Stark shift of bromoborane at 200 kV/cm

Treat bromoborane (SMILES BBr) as a rigid rotor with principal axes a, b and c, ignoring nuclear spin. Its calculated dipole (B3LYP/def2-TZVPPD) is 0.6 D along the a axis. With no angular momentum about the field, a state is a function of the field's direction n = (x, y, z) in the frame (a, b, c). In GHz, with its rounded rotational constants, a coupling of 0.5034 per D·kV/cm and L = −i n×∇ on the unit sphere,

H = 229.2 L_x² + 11.3 L_y² + 10.77 L_z² − 60.4x.

Bound its lowest eigenvalue E, and how well 200 kV/cm orients the dipole. All claims are about this model, not about experiment.

Bounds, including derived ones and any figure marked "at least", are rounded outwards (lower ones down, upper ones up). Gaps and percentages come from the printed bounds.

The field term alone gives E ≥ −60.4. To use the kinetic energy, take Barta's bound E ≥ min Hψ/ψ with ψ = exp(k·n). The linear part of this local energy is (22.07k_x − 60.4)x, when k_y = k_z = 0, and the rest is −229.2(n×k)_x² − 11.3(n×k)_y² − 10.77(n×k)_z². Cancelling the linear part, with k ≈ (2.74, 0, 0), proves E ≥ −84.7, worse than before. The better choice k = (1.4, 0, 0) has

Hψ/ψ ≈ −29.502x − 21.109y² − 22.148z².

Add 22.15(x² + y² + z² − 1), which is zero, and complete the squares:

22.15(x − 0.666)² + 1.041y² + 0.002z² − 31.974.

Done in exact fractions, this gives E ≥ −31.98.

From above, k = (1.6, 0, 0) has |⟨n⟩| = coth 2|k| − 1/(2|k|) = 0.690829, with |k| = 1.60000, and energy (0.690829/1.60000)(11.035·1.6² − 60.4·1.6). Hence E ≤ −29.52.

For a convergent ladder, keep the spherical harmonics up to J, and within the rest replace the field term by its minimum, −60.4. That lowers H and leaves only shell J + 1 coupled; higher shells lie above 10.77(J + 2)(J + 3) − 60.4. At J = 0 the coupled levels solve E = −60.4²/[3(−38.33 − E)], the rest of shell 1 lies at 179.57 and 180.10, and the bound is the least of all these.

J | lower | Ritz (upper) | gap/|E| | time
0 | −59 | 0 | 199% | 5 ms
1 | −36 | −25 | 37% | 5 ms
2 | −29.86 | −29.42 | 1.5% | 6 ms
3 | −29.6964 | −29.6877 | 0.029% | 7 ms
4 | −29.694267 | −29.694183 | 0.00028% | 8 ms
5 | −29.694253 | −29.694252 | 3.4×10⁻⁶% | 10 ms

So the exponentials miss E by 7.7% from below and 0.59% from above, and the ladder passes them at J = 2 and J = 3. Second-order perturbation theory, −(60.4²/22.07)/3 = −55.1, is too low by at least 25. Harmonic libration about the field, with quanta 36.07 and 36.95, gives half their sum less 60.4, or −23.89, too high by at least 5.8.

E is concave in the field, and its slope against the relative field is −60.4⟨cos⟩, for the angle between dipole and field. At 198 and 202 kV/cm it is at least −29.27544 and −30.11403, against at most −29.69425 midway. So (−29.27544 + 29.69425)/0.01 ≤ 60.4⟨cos⟩ ≤ (−29.69425 + 30.11403)/0.01, and for bromoborane ⟨cos⟩ lies in [0.6933, 0.6950]. The next eigenvalue of this H, 22.07 above E without a field, lies in [28.96454, 28.96458] by the last row's matrices, which is 58.6587 to 58.6589 above it.

Gaps and ratios use the printed bounds unless stated. Intermediate decimals and uncertified values are each rounded from full precision. The comparisons with E use the table's best bounds, which are tighter than the worked exponentials'.